Weighted clusters for the spin-1/2 Heisenberg model in a field on a partly bond-decorated maple-leaf lattice, J = (1, 1, 1), h = 0.6

Spins 1/2 sit on the infinite maple-leaf lattice with an extra site on each bond of one kind. Its 2D cell has nine sites (A1 to A6, B1 to B3), and B2(−1,0) is B2 shifted by (−1,0) cells. Each cell's 18 bonds form three symmetry classes:
class 1, J₁ = 1: A1–A2, A1–A5, A2–A5, A3–A4, A3–A6, A4–A6 (original bonds, making triangles)
class 2, J₂ = 1: A1–B3, A2–B2, A3–B1, A4–B2(−1,0), A5–B1, A6–B3(0,1) (making three-site paths)
class 3, J₃ = 1: A1–A3(0,−1), A1–A4(1,0), A2–A3, A2–A6(1,0), A4–A5, A5–A6(0,−1) (original bonds, making hexagons)
H = Σ J Sᵢ·Sⱼ − h Σ Sᶻᵢ counts each bond once, with h = 0.6 and ħ = 1. Bound the ground-state energy per site, e.

Bounds are rounded outwards (lower ones down, upper ones up), and the levels in the term-by-term sum down. Unless stated otherwise, gaps and percentages come from the printed numbers.

Let c₁, c₂, c₃ be the means of ⟨S·S⟩ over each class and m(A), m(B) those of ⟨Sᶻ⟩ over each letter's sites. Then e = (2/3)c₁ + (2/3)c₂ + (2/3)c₃ − 0.4 m(A) − 0.2 m(B). Let each bond take the field 0.12 |J| from an A site and 0.3 |J| from a B site. One bond splits by its total Sᶻ, with levels −0.75, 0.25, 0.13, 0.37 in classes 1 and 3; −0.25 ± √0.2581, 0.04, 0.46 in class 2. Term by term, e ≥ −(4/3) × 0.75 − (2/3) × 0.7581 = −1.5054.

Any state bounds e from above. These repeat a unit along the given cell vectors, perhaps with commuting or disjoint gates on top, so that interval arithmetic can evaluate them on the infinite lattice.
optimized unit | repeated by | e ≤
27 unentangled spins | (1,2) (1,−1) | −0.4335
27 spins with 54 commuting gates exp(−iθSᶻSᶻ), one a bond, in local axes | (1,2) (1,−1) | −0.5540
one 14-site and one 13-site cluster | (1,2) (1,−1) | −0.5331
one 14-site and one 13-site cluster joined by six 4-site and one 3-site gate | (1,2) (1,−1) | −0.5724

For Anderson's cluster bound, spread one cell's total couplings, 6 for c₁, 6 for c₂, 6 for c₃, −3.6 for m(A) and −1.8 for m(B), over the matching terms in a cluster, to make an operator W. Averaged over its symmetry copies, ⟨W⟩ = 9e in the ground state, so e ≥ λ/9 for its lowest eigenvalue λ. The weights can be tuned, and other terms added with weights that cancel over equivalent places, since neither changes that average. These are six of 50 clusters tried with tuned weights, each the best trade-off of bound and simplicity in its size range, except V, picked as a weaker contrast:
I, A1 with four of its five neighbours and one further site: A1, A2, A5, A4(1,0), A3(0,−1), B2
II, A1 with its five neighbours and two further sites: A1, A2, A5, B3, A4(1,0), A3(0,−1), A6(0,−1), B2
III, a class-1 bond with its seven neighbours and one further site: A1, A2, B2, A4(1,0), A5, A6(1,0), B3, A3, A3(0,−1), A6(0,−1)
IV, a class-1 triangle with its nine neighbours: A1, A2, A5, B1, B2, B3, A3, A4(1,0), A6(0,−1), A4, A3(0,−1), A6(1,0)
V, a square with six of its nine neighbours and two further sites: A1, A2, A6(1,0), A4(1,0), A5, A3(1,0), B3, B3(1,1), A3(0,−1), A5(1,1), A6(0,−1), A1(1,1)
VI, A1 with its five neighbours and seven further sites: A1, A2, A5, B3, A4(1,0), A3(0,−1), A6(0,−1), B2, A6(1,0), A4(0,−1), B1, A3, A4

The table has certified lower bounds on e, with the number of free weights in brackets. The gap is from a row's best bound to the best trial state's energy, relative to that energy's magnitude, 0.5724.
cluster | sites | bonds by class | equal weights | tuned weights | added pair terms | added three-site terms | gap | seconds
I | 6 | 3+2+2 | −0.7883 | −0.7345 (8) | −0.7319 (16) | −0.7310 (19) | 28% | 0.2
II | 8 | 4+4+3 | −0.7695 | −0.6604 (14) | −0.6470 (40) | −0.6414 (96) | 12% | 1
III | 10 | 5+4+5 | −0.7790 | −0.6494 (19) | −0.6393 (73) | not run | 12% | 2
IV | 12 | 6+6+6 | −0.7319 | −0.6379 (5) | −0.6335 (13) | −0.6308 (31) | 10% | 5
V | 12 | 8+4+6 | −0.7784 | −0.6577 (10) | −0.6421 (32) | −0.6388 (80) | 12% | 9
VI | 13 | 8+6+6 | −0.7146 | −0.6366 (28) | not run | not run | 11% | 6
On IV, tuned weights close 59% of the gap from −0.7319, added pair terms 2.8% and added three-site terms 1.7%.

Number the sites of IV from 1 to 12. Each row's terms share its weight evenly.
for | terms | equal weight | mean in a ground state of that W | tuned weight
c₁ | 1–2, 1–3, 2–3 | 3 | −0.143 | 6.2
c₁ | 7–10, 8–12, 9–11 | 3 | −0.475 | −0.2
c₂ | 1–6, 2–5, 3–4 | 3 | −0.445 | 4.3
c₂ | 4–7, 5–8, 6–9 | 3 | −0.476 | 1.7
c₃ | 1–8, 2–7, 3–9 | 3 | −0.201 | 3.3
c₃ | 1–11, 2–12, 3–10 | 3 | −0.447 | 2.7
m(A) | 1, 2, 3 | −1.2 | −0.017 | −2.4
m(A) | 7, 8, 9 | −1.2 | −0.027 | −0.9
m(A) | 10, 11, 12 | −1.2 | 0.004 | −0.3
m(B) | 4, 5, 6 | −1.8 | 0.041 | −1.8
Equal weights let c₁ be −0.475 on 7–10 but −0.143 on the equivalent 1–2. Tuning gives these two terms the weights −0.067 and 2.1, and both means become −0.176 in a mixture of the tuned W's lowest states. For total Sᶻ = −1, 0, 1, 2, 3, W's lowest levels are −5.3953, −5.7390, −5.7429, −5.6813, −5.5265, and no other sector goes below the least of them. With these rounded weights, interval Cholesky factorization proves W ≥ −5.7430, so e ≥ −0.6382. The table's −0.6379 comes from a separate certificate, with the weights tuned to seven decimals.

That optimum still tells apart operators that the lattice makes equivalent. Added terms equalize the sets (a) and (b) in turn, each the best of up to four tried, using two of the eight further free weights.
set | added terms | mean just before its turn | weight
(a) | SˣSˣ + SʸSʸ on 1–5, 2–4, 3–6 | 0.109 | −1.5
(a) | SˣSˣ + SʸSʸ on 4–10, 5–12, 6–11 | 0.150 | 1.5
(b) | Sᶻ₁Sᶻ₅, Sᶻ₂Sᶻ₄, Sᶻ₃Sᶻ₆ | 0.050 | −1.4
(b) | Sᶻ₄Sᶻ₁₀, Sᶻ₆Sᶻ₁₁, Sᶻ₅Sᶻ₁₂ | 0.082 | 1.4
The ten earlier weights are now 5.8, 0.2, 4.7, 1.3, 3.1, 2.9, −2.3, −0.8, −0.5, −1.8. With this rounding, W ≥ −5.7033, so e ≥ −0.6337, a gain of 0.0045. With unrounded weights, the two steps bring 41% and 59% of the gain. The table's −0.6335 comes from a separate certificate, with all 13 free weights tuned to seven decimals.

The best lower bound is the table's entry for IV with added three-site terms, whose certificate isn't printed. So −0.6308 ≤ e ≤ −0.5724, which is 0.1389 to 0.1973 below the unentangled state's −0.4335. Diagonalizing 9 sites with periods (1,0) (0,1) gives an uncertified −0.5664, which the upper bound rules out for the infinite lattice.
uncertified mean | optimum of cluster IV | best trial state | difference × coefficient in e
c₁ | −0.1707 | −0.1574 | 0.0089
c₂ | −0.3876 | −0.3519 | 0.0238
c₃ | −0.3420 | −0.2858 | 0.0375
m(A) | 0.0247 | 0.0342 | −0.0038
m(B) | 0.1032 | 0.1435 | −0.0081
The last column adds up to 0.0583, which differs from cluster IV's gap of 0.0584 owing to rounding.

Retuning cluster IV, without added terms, at other values of h gives these bounds, beside some of its uncertified means:
h | e ≥ | m(A) | m(B)
0 | −0.6231 | 0.00 | 0.00
0.2 | −0.6236 | 0.0001 | 0.03
0.4 | −0.6284 | 0.01 | 0.08
0.8 | −0.6525 | 0.04 | 0.19
1 | −0.6727 | 0.05 | 0.25
1.4 | −0.7341 | 0.09 | 0.38
Used as a trial state at another h, the original ground state has energy e + (−(2/3)m(A) − (1/3)m(B))(h − 0.6), which can't be below that row's bound. Since e ≤ −0.5724, h = 1.4 gives (2/3)m(A) + (1/3)m(B) ≤ (−0.7341 + 0.5724)/(−0.8) ≤ 0.203 and h = 0 gives (2/3)m(A) + (1/3)m(B) ≥ (−0.6231 + 0.5724)/0.6 ≥ −0.085.